Three to six bosons with gravity and Yukawa repulsion in two dimensions: energy bounds

N bosons move in the two-dimensional continuum at zero total momentum, with H = Σpᵢ²/2m + Σv(rᵢⱼ) and
v(r) = −1/r + 3 exp(−0.5r)/r.
Units are ħ = m = 1. Bound the ground-state energy E for N = 3 to 6, and decide which clusters are stable.

Bounds and ranges are rounded outwards (lower ends down, upper ends up), with pair levels rounded down, and ⟨h⟩ and its terms up. Percentages come from the printed numbers, and those after ≤ are rounded up.

Pair bounds. E is at least the number of pairs times the lowest level of h = −a∇² + v. Dropping each pair's overall motion gives a = 1/(N − 1); the Hall–Post identity Σ(pᵢ − pⱼ)² = NΣpᵢ² − (Σpᵢ)² drops nothing and gives a = 2/N. From above, exp(−Σrᵢⱼ²/2Ns) gives each pair ⟨h⟩ = a/2s + ⟨v⟩. Percentages are gaps to the best upper bound, relative to its size.

N = 3. With a = 0.5, E ≥ 3 × (−0.1023) = −0.3069 (11%); with a ≈ 0.6667, E ≥ 3 × (−0.0967) = −0.2901 (5.3%, 0.02 s). At s = 87.9, E ≤ 3 × (0.003793 − 0.068176) = −0.193149; a function of Σrᵢⱼ² reaches −0.208696.

N = 4. With a ≈ 0.3333, E ≥ 6 × (−0.1096) = −0.6576 (17%); with a = 0.5, E ≥ 6 × (−0.1023) = −0.6138 (9.4%, 0.02 s). At s = 85, E ≤ 6 × (0.002942 − 0.068289) = −0.392082; a function of Σrᵢⱼ² reaches −0.409099.

N = 5. With a = 0.25, E ≥ 10 × (−0.1142) = −1.1420 (21%); with a = 0.4, E ≥ 10 × (−0.1064) = −1.0640 (13%, 0.02 s). At s = 83.3, E ≤ 10 × (0.002401 − 0.068343) = −0.659420; a function of Σrᵢⱼ² reaches −0.679849.

N = 6. With a = 0.2, E ≥ 15 × (−0.1176) = −1.7640 (26%); with a ≈ 0.3333, E ≥ 15 × (−0.1096) = −1.6440 (18%, 0.02 s). At s = 82.2, E ≤ 15 × (0.002028 − 0.068373) = −0.995175; a function of Σrᵢⱼ² reaches −1.019733.

Upper bounds from sums of K Gaussians exp(−Σcᵢⱼrᵢⱼ²), symmetrized as needed:
system | K | E ≤ | gap to the best lower bound | time
N = 3 | 1 | −0.1931 | 35% | 0.02 s
N = 3 | 4 | −0.2752 | 5.4% | 0.2 s
N = 3 | 12 | −0.2756 | 5.3% | 0.5 s
N = 3 | 32 | −0.2756 | 5.3% | 3.2 s
N = 4 | 1 | −0.3920 | 40% | 0.02 s
N = 4 | 4 | −0.5477 | 12% | 0.5 s
N = 4 | 10 | −0.5607 | 9.5% | 2.8 s
N = 4 | 24 | −0.5609 | 9.4% | 12 s
N = 5 | 1 | −0.6594 | 43% | 0.05 s
N = 5 | 2 | −0.8538 | 22% | 1.1 s
N = 5 | 6 | −0.9329 | 14% | 9.5 s
N = 5 | 14 | −0.9416 | 13% | 40 s
N = 6 | 1 | −0.995 | 47% | 0.4 s
N = 6 | 2 | −1.266 | 27% | 10 s
N = 6 | 4 | −1.354 | 21% | 59 s
N = 6 | 7 | −1.395 | 18% | 116 s
Temple's inequality is not used, as it needs ⟨H²⟩, which for this potential and these states diverges.

Uncertified moments, in h's lowest level / in the last trial state:
N | ⟨T⟩ | rms r | R: probability of r < R
3 | 0.05996 / 0.05722 | 8.223 / 8.805 | 4.1: 0.102 / 0.101; 7.2: 0.494 / 0.441; 13: 0.944 / 0.910
4 | 0.1128 / 0.1046 | 7.665 / 8.682 | 4: 0.101 / 0.100; 6.8: 0.493 / 0.404; 12: 0.947 / 0.874
5 | 0.1779 / 0.1618 | 7.297 / 8.665 | 3.9: 0.097 / 0.097; 6.6: 0.504 / 0.385; 11: 0.938 / 0.814
6 | 0.2539 / 0.1995 | 7.032 / 8.961 | 3.9: 0.100 / 0.105; 6.4: 0.503 / 0.357; 11: 0.955 / 0.785
Dividing ⟨h⟩'s excess by h's even-parity gap bounds the chance that a pair is outside that level: (−0.09186 + 0.0967)/0.0458 ≤ 11% for N = 3, (−0.09348 + 0.1023)/0.0409 ≤ 22% for N = 4, (−0.09416 + 0.1064)/0.0368 ≤ 34% for N = 5 and (−0.09300 + 0.1096)/0.0333 ≤ 50% for N = 6.

Results. Two particles have energy in [−0.088283, −0.088282]. For N = 3, −0.2901 ≤ E ≤ −0.2756: it is 0.187 to 0.202 below its lowest break-up threshold. For N = 4, −0.6138 ≤ E ≤ −0.5609: it is 0.270 to 0.339 below its lowest break-up threshold. For N = 5, −1.0640 ≤ E ≤ −0.9416: it is 0.32 to 0.51 below its lowest break-up threshold. For N = 6, −1.6440 ≤ E ≤ −1.395: it is 0.33 to 0.71 below its lowest break-up threshold.